Vibrational levels v = 0 to 6 of ¹³⁸Ba³⁴S

The ¹Σ⁺ state of ¹³⁸Ba³⁴S, not rotating, is modelled in cm⁻¹ on the whole line by

H = −0.8907 d²/dx² + V, V = 37400y² + 800y³ − 1200y⁴ − 800y⁵, y = 1 − e⁻ˣ < 1.

Here x = 1.2(r − 2.529) for a bond length r in Å, and the reduced mass 27.255 u gives the kinetic coefficient K = 0.8907. V was fitted to CCSD(T)/def2-TZVPP energies from 2.27 to 2.90 Å (rms error 1 cm⁻¹ about its unrounded minimum) and made to keep a single well outside that range; the rounded numbers define H.

Enclose the eigenvalues E₀ < … < E₆. Could a single Morse curve have these 7 levels? All claims are about this model, not about experiment.

Bounds, including derived ones and any figure marked "at least", are rounded outwards (lower ones down, upper ones up). Unless stated otherwise, widths and differences come from the printed numbers.

A lower bound on E₆ from a trial function needs one on E₇ first. The Morse curve M = 36100(y + 0.001)² − 2 lies under V, since V − M ≈ 1.964 − 72.2y + 1300y² + 800y³ − 1200y⁴ − 800y⁵ is never negative for y ≤ 1 (Sturm's theorem). Its levels, 358.9909(v + ½) − 0.8907(v + ½)² − 2, are lower bounds by the min–max principle: E₀ ≥ 177.2, E₁ ≥ 534.4, E₂ ≥ 889.9, E₃ ≥ 1243.5, E₄ ≥ 1595.4, E₅ ≥ 1945.5, E₆ ≥ 2293.8 and E₇ ≥ 2640.3.

As trial functions take φ_v = exp(−(204.28 − v)x − 204.7e⁻ˣ) L_v^(408.56 − 2v)(409.4e⁻ˣ), with L a Laguerre polynomial. They are the eigenfunctions of a Morse curve close to 37322(y + 0.000391)², and their mean energies ε and variances σ² are rational. Kato's inequalities, ε − σ²/(β − ε) ≤ E_v ≤ ε + σ²/(ε − α) for E_(v−1) ≤ α < ε < β ≤ E_(v+1), pass each level's best bound so far to its neighbour. Going down, the first step is 2334.38677 − 6.5914/(2640.3 − 2334.38677) for E₆. Going up from E₀ ≤ 182.2805, the first step is 545.49810 + 3.073/363.2176 for E₁.

v | ε | σ² | lower | upper
0 | 182.28043 | 1.423 | 182.2765 | 182.2805
1 | 545.49810 | 3.073 | 545.4895 | 545.5066
2 | 906.90407 | 3.143 | 906.8953 | 906.9128
3 | 1266.49711 | 2.662 | 1266.4896 | 1266.5046
4 | 1624.27602 | 2.549 | 1624.2688 | 1624.2832
5 | 1980.23963 | 3.619 | 1980.2294 | 1980.2498
6 | 2334.38677 | 6.5914 | 2334.3652 | 2334.4054

Lehmann's method uses all functions at once: if (H − λ)(H − 2640.3) is negative on a j-dimensional space, at least j levels lie between λ and 2640.3, and as at most 7 lie below that, E_(7−j) > λ. Take exp(−(198.28 + k)x − 204.7e⁻ˣ) for k = 0, …, N − 1, which span φ₀ to φ₆ at N = 7. With Ritz values from above, the widths for some of the levels, in parts per million of the fundamental (363.2 cm⁻¹), are as follows. The first row is the table above, and the others are taken before rounding. Only the first row's time includes optimizing the exponents.

functions | E₀ | E₁ | E₃ | E₄ | E₅ | E₆ | time
one each | 11 | 47 | 41 | 40 | 56 | 110 | 700 ms
N = 7 | <0.001 | <0.001 | 0.60 | 4.2 | 11 | 48 | 6 ms
N = 11 | <0.001 | <0.001 | <0.001 | <0.001 | <0.001 | 0.056 | 10 ms
N = 15 | <0.001 | <0.001 | <0.001 | <0.001 | <0.001 | <0.001 | 10 ms

For v = 2 and 3, ε is provably below E_v (by up to 0.00082), so the mean alone would have been a false upper bound. The best of these enclosures for ¹³⁸Ba³⁴S, rounded outwards, are:

v | E_v | E_v − 2E_(v−1) + E_(v−2)
0 | [182.27671, 182.27672] | –
1 | [545.49731, 545.49732] | –
2 | [906.90475, 906.90476] | [−1.81318, −1.81314]
3 | [1266.49793, 1266.49794] | [−1.81428, −1.81424]
4 | [1624.27576, 1624.27577] | [−1.81537, −1.81533]
5 | [1980.23718, 1980.23719] | [−1.81643, −1.81639]
6 | [2334.38113, 2334.38114] | [−1.81749, −1.81745]

A Morse spectrum has equal second differences, so these levels are not one. Extrapolating it from the lowest three gives 15E₂ − 24E₁ + 10E₀ for v = 6. That lies in [2334.40267, 2334.40316], and is too high by at least 0.021 cm⁻¹.

Gaps and ratios use the printed bounds unless stated. Intermediate decimals and uncertified values are each rounded from full precision.